Three charges: finding a lower bound with a short, complete proof

Particles 1 and 2 move with masses 1 and 2 and charges −1 and −1, around a fixed particle 3 of charge 1.5. The distances of 1 and 2 from 3 are a and b, and from each other u. Throughout, ∇² stands for Σ∇ᵢ²/mᵢ and ∇f·∇g for Σ∇ᵢf·∇ᵢg/mᵢ, summed over the moving particles. E is the ground-state energy. In units with ħ = 1, in which the Coulomb energy of unit charges at unit distance is 1,
  H = −∇²/2 + V, with V = −3/(2a) − 3/(2b) + 1/u.
A large variational calculation gives a computed E, which guides the searches but is not used in the proofs. The task is to prove a lower bound without a basis set, and to find an upper bound.

The configurations are |a − b| ≤ u ≤ a + b. The cosines of the triangle's angles at 1, 2 and 3 are c₁ = (a² + u² − b²)/(2au), c₂ = (b² + u² − a²)/(2bu) and c = (a² + b² − u²)/(2ab). The lowest state is unique and has no nodes, so it is a function of a, b and u. With Δ = ∇²,
  |∇a|² = 1, |∇b|² = 1/2, |∇u|² = 3/2, ∇a·∇b = 0, ∇a·∇u = c₁, ∇b·∇u = c₂/2, Δa = 2/a, Δb = 1/b, Δu = 3/u.

The local energy of φ = exp(−S) is
  W = Hφ/φ = V + ΔS/2 − |∇S|²/2.
For any state ψ of this form, integration by parts gives ⟨ψ|H − W|ψ⟩ = ∫|∇ψ − ψ∇φ/φ|²/2 ≥ 0, so E ≥ inf W (Barta's inequality). Here S must be finite inside the region. It may have cusps, but no kink across a surface, which would add a delta function to W. To be checked by hand, the proof must be short, so allow at most 40 terms in the numerator of W minus a constant, as one fraction in a, b and u. Limits are for ε → 0⁺. Proved bounds are rounded outwards.

A beam search adds simple terms to S one at a time, within that limit, with constants sized from the variational calculation. At each step it keeps up to three forms of S, judged by their gap to the computed E and the length of the numerator, and in all it tries about 80. The steps below retrace the winning form, and show in hindsight that all but the last fall short of the final bound. Each new term is compared with others that are picked afterwards, from those that do clearly worse, or from the best few of those that are too long for the search.

Start with S = αa + βb, for which
  W = (2α − 3)/(2a) + (β − 3)/(2b) + 1/u − α²/2 − β²/4.
A search over simple configurations finds a few that bound inf W from above.
  At a = 1/ε, b = ε, u = 1/ε + ε (particle 2 at 3, particle 1 far away, in line on opposite sides of 3), εW tends to C₁ = β/2 − 3/2, which must not be negative.
  At a = ε, b = 1/ε, u = 1/ε + ε (particle 1 at 3, particle 2 far away, in line on opposite sides of 3), εW tends to C₂ = α − 3/2, which must not be negative.
  At a = 1/ε, b = 2/ε, u = 1/ε (both far away, in line on the same side of 3), W tends to W₁ = −α²/2 − β²/4.
So inf W ≤ W₁ + 3C₁ + 3C₂/2 = −α²/2 − β²/4 + 3α/2 + 3β/2 − 27/4 = −27/8 − (2α − 3)²/8 − (β − 3)²/4. Whatever the coefficients, that is at most −3.37.

Some candidates for a term γf, with all the coefficients optimized (computed):
  f | terms in the numerator | best γ | inf W
  u²/(1 + a + b)² | 94 | no gain (meaning under about 1% of what is left to gain)
  au/(2 + a + u)² | 105 | no gain
  ab/(a + b) | 16 | 0.43 | −2.90
The winning form has f = ab/(a + b), for which Δf = (a⁴ + 2b⁴)/(ab(a + b)³), so that S = αa + βb + γab/(a + b).
The optimum has α ≈ 1.14, β ≈ 2.57 and γ ≈ 0.431. To leave room to round the coefficients, aim for E ≥ −2.96.

Round the coefficients to fractions one at a time, optimizing the rest again. Repeat with larger denominators, and keep the shortest proof found. With S = 7a/6 + 13b/5 + 2ab/(5(a + b)),
  ∂S/∂a = 7/6 + 2b/(5(a + b)) − 2ab/(5(a + b)²) = (35a² + 70ab + 47b²)/(30(a + b)²)
  ∂S/∂b = 13/5 + 2a/(5(a + b)) − 2ab/(5(a + b)²) = (15a² + 26ab + 13b²)/(5(a + b)²)
  ∂S/∂u = 0
  ΔS = 7/(3a) + 13/(5b) + 2a/(5b(a + b)) + 4b/(5a(a + b)) − 4a/(5(a + b)²) − 8b/(5(a + b)²) + 6ab/(5(a + b)³)
Multiply W + 2.96 by D = 1800abu(a + b)⁴, which is positive, one part at a time:
  D(V + 2.96) = 1800a⁵b − 2700a⁵u + 7200a⁴b² − 13500a⁴bu + 10800a³b³ − 27000a³b²u + 7200a²b⁴ − 27000a²b³u + 1800ab⁵ − 13500ab⁴u − 2700b⁵u + 5328a⁵bu + 21312a⁴b²u + 31968a³b³u + 21312a²b⁴u + 5328ab⁵u
  DΔS/2 = 2700a⁵u + 11820a⁴bu + 22440a³b²u + 21960a²b³u + 11460ab⁴u + 2820b⁵u
  D|∇S|²/2 = abu(35a² + 70ab + 47b²)² + 18abu(15a² + 26ab + 13b²)²
    = 5275a⁵bu + 18940a⁴b²u + 27378a³b³u + 18748a²b⁴u + 5251ab⁵u
  N = D(W + 2.96) = 1800a⁵b + 7200a⁴b² − 1680a⁴bu + 10800a³b³ − 4560a³b²u + 7200a²b⁴ − 5040a²b³u + 1800ab⁵ − 2040ab⁴u + 120b⁵u + 53a⁵bu + 2372a⁴b²u + 4590a³b³u + 2564a²b⁴u + 77ab⁵u
Take out squares, and factors that can't be negative in any configuration:
  N = 6b³u(4b − 5a)² + 30ab(56a³ + 152a²b + 173ab² + 60b³)(a + b − u) + 120a⁵b + 960a⁴b² + 1050a³b³ + 210a²b⁴ + 24b⁵u + 53a⁵bu + 2372a⁴b²u + 4590a³b³u + 2564a²b⁴u + 77ab⁵u
In the final forms, every term is a product of squares and of factors that are nonnegative in the allowed ranges, so W ≥ −2.96 everywhere, and E ≥ −2.96.

For an upper bound, try ψ = P exp(−S), with S = αa + βb + γu and P a polynomial. With the parameters optimized (computed), a constant polynomial gives −2.412. Add up to three more terms, one at a time, for as long as each closes at least 5% of the gap to the computed E and leaves the working short.
For the first of them, eight candidates are tried. The best, and a few of those that do clearly worse, would give:
  a: −2.412
  b: −2.412
  ab: −2.412
  (a − b)²: −2.417
Keep (a − b)².
The other seven are tried for the next term, and are listed in the same way:
  u: −2.420
  u²: −2.418
  au: −2.417
  ab: −2.418
  b: −2.418
Keep u.
The other six are tried for the next term, and are listed in the same way:
  u²: −2.420
  a: −2.421
  au: −2.420
  b: −2.420
Keep a.

Take S = 6a/7 + 11b/4 + u/6 and P = 21 + 3(a − b)² + 11u − 7a. By the variational principle E ≤ ⟨WP² + |∇P|²/2⟩/⟨P²⟩, where ⟨X⟩ is the mean of X with weight exp(−2S). Here
  W = V + ΔS/2 − |∇S|²/2 = −9/(14a) − 1/(8b) + 5/(4u) − 21439/9408 − c₁/7 − 11c₂/48
  P² = 441 − 294a + 462u + 175a² − 252ab − 154au + 126b² + 121u² − 42a³ + 84a²b + 66a²u − 42ab² − 132abu + 66b²u + 9a⁴ − 36a³b + 54a²b² − 36ab³ + 9b⁴
  |∇P|²/2 = 461/4 − 42a + 42b − 77c₁ + 27a² − 54ab + 66ac₁ − 33ac₂ + 27b² − 66bc₁ + 33bc₂
Put a = q + v, b = q + w and u = v + w. The volume element is proportional to (q + v)(q + w)(v + w), with q from 0 to ∞, v from 0 to ∞ and w from 0 to ∞. Every integrand is then a polynomial times an exponential, and ∫qⁿ exp(−kq) = n!/kⁿ⁺¹.
With the exact means, ⟨P²⟩ ≈ 1216.6 and ⟨WP² + |∇P|²/2⟩ ≈ −2945.2, which proves E ≤ −2.420.

Together, −2.96 ≤ E ≤ −2.420, a window of 0.54. The continuum starts at −2.25, so the state is bound.